A local energy with a node for a particle on the 3-sphere

(a) A particle on the unit 3-sphere has H = −∇² + V with V = 2 cos θ (ħ²/2m = 1), where θ is the angle from a pole. E₀ < E₁ < … are its levels among functions of θ alone. Bound the excited level E₁.
(b) As in (a), with V = 4 cos θ.
(c) As in (a), with V = 6 cos θ.

Bounds are rounded outwards (lower ones down, upper ones up). Gaps and percentages come from the rounded numbers as printed.

(a) Here ∇²ψ = ψ″ + 2ψ′ cot θ, with weight sin²θ. With c = cos θ ∈ [−1, 1], V = 2c.

Let ξ = P exp(−∫W dθ) have one node in 0 < θ < π. States that vanish at ξ's node form a subspace of codimension one, on which Barta's argument works on each side, so E₁ ≥ inf U with U = Hξ/ξ = V + div W − W² + (2WP′ − ∇²P)/P and div W = W′ + 2W cot θ. W is chosen to cancel the pole, and primes mean d/dθ.

Take P = c + 1/4 and W = −(2/5) sin θ. Then
  2WP′ − ∇²P = −4c²/5 + 3c + 4/5 = (16/5 − 4c/5)(c + 1/4)
  V + div W − W² = 4c²/25 + 4c/5 − 4/25
  U = 4c²/25 + 76/25
  U − 76/25 = 4c²/25 ≥ 0
so E₁ ≥ 76/25 = 3.04.

Upper bound. The eigenvalues of H on any two-dimensional subspace, its Ritz values, lie above E₀ and E₁ in turn. Take φ = 1 and the orthogonal χ = c. Matrix elements are taken as (g, Hh) = ∫(g′h′ + Vgh). Averaging over the normalized measure, ⟨cⁿ⁺²⟩/⟨cⁿ⟩ = (n + 1)/(n + 4) and odd moments vanish, so ⟨c²⟩ = 1/4. Then
  (φ, Hφ) = ⟨2c⟩ = 0
  (φ, Hχ) = ⟨2c²⟩ = 1/2
  (χ, Hχ) = ⟨2c³ − c² + 1⟩ = −1/4 + 1 = 3/4
  ‖χ‖² = ⟨c²⟩ = 1/4
The Ritz values solve E(E − 3) = 1, so E₀ ≤ 3/2 − √((3/2)² + 1) = 3/2 − √13/2 < −0.302 and E₁ ≤ 3/2 + √((3/2)² + 1) = 3/2 + √13/2 < 3.303.

So 3.040 ≤ E₁ ≤ 3.303, a gap of 7.7% of the spacing E₁ − E₀ (3.43). Numerically (uncertified) E₁ ≈ 3.1130. On the same scale the lower bound misses it by 2.1%, and the upper by 5.5%.

(b) With c = cos θ ∈ [−1, 1], V = 4c.

Take P = c + 7/16 and W = −(56/69) sin θ. Then
  2WP′ − ∇²P = −112c²/69 + 3c + 112/69 = (256/69 − 112c/69)(c + 7/16)
  V + div W − W² = 3136c²/4761 + 36c/23 − 3136/4761
  U = 3136c²/4761 − 4c/69 + 14528/4761
  U − 61/20 = 3136c²/4761 − 4c/69 + 139/95220 = (80/139)(c − 139/2760)² + 55024c²/661779 ≥ 0
so E₁ ≥ 61/20 = 3.05.

Upper bound. Take φ = 1 and the orthogonal χ = c. Averaging over the normalized measure, ⟨cⁿ⁺²⟩/⟨cⁿ⟩ = (n + 1)/(n + 4) and odd moments vanish, so ⟨c²⟩ = 1/4. Then
  (φ, Hφ) = ⟨4c⟩ = 0
  (φ, Hχ) = ⟨4c²⟩ = 1
  (χ, Hχ) = ⟨4c³ − c² + 1⟩ = −1/4 + 1 = 3/4
  ‖χ‖² = ⟨c²⟩ = 1/4
The Ritz values solve E(E − 3) = 4, so E₀ ≤ −1 and E₁ ≤ 4.

So 3.05 ≤ E₁ ≤ 4.00, a gap of 22% of the spacing E₁ − E₀ (4.39). Numerically (uncertified) E₁ ≈ 3.296. On the same scale the lower bound misses it by 5.6%, and the upper by 16%.

(c) With c = cos θ ∈ [−1, 1], V = 6c.

Take P = c + 11/20 and W = −(110/93) sin θ. Then
  2WP′ − ∇²P = −220c²/93 + 3c + 220/93 = (400/93 − 220c/93)(c + 11/20)
  V + div W − W² = 12100c²/8649 + 76c/31 − 12100/8649
  U = 12100c²/8649 + 8c/93 + 25100/8649
  U − 7265/2511 = 12100c²/8649 + 8c/93 + 685/77841 = (12100/8649)(c + 1/30)² + (188/25947)(1 − c) ≥ 0
so E₁ ≥ 7265/2511 > 2.89.

Upper bound. Take φ = 1 and the orthogonal χ = c. Averaging over the normalized measure, ⟨cⁿ⁺²⟩/⟨cⁿ⟩ = (n + 1)/(n + 4) and odd moments vanish, so ⟨c²⟩ = 1/4. Then
  (φ, Hφ) = ⟨6c⟩ = 0
  (φ, Hχ) = ⟨6c²⟩ = 3/2
  (χ, Hχ) = ⟨6c³ − c² + 1⟩ = −1/4 + 1 = 3/4
  ‖χ‖² = ⟨c²⟩ = 1/4
The Ritz values solve E(E − 3) = 9, so E₀ ≤ 3/2 − √((3/2)² + 9) = 3/2 − 3√5/2 < −1.85 and E₁ ≤ 3/2 + √((3/2)² + 9) = 3/2 + 3√5/2 < 4.86.

So 2.89 ≤ E₁ ≤ 4.86, a gap of 36% of the spacing E₁ − E₀ (5.49). Numerically (uncertified) E₁ ≈ 3.349. On the same scale the lower bound misses it by 8.4%, and the upper by 28%.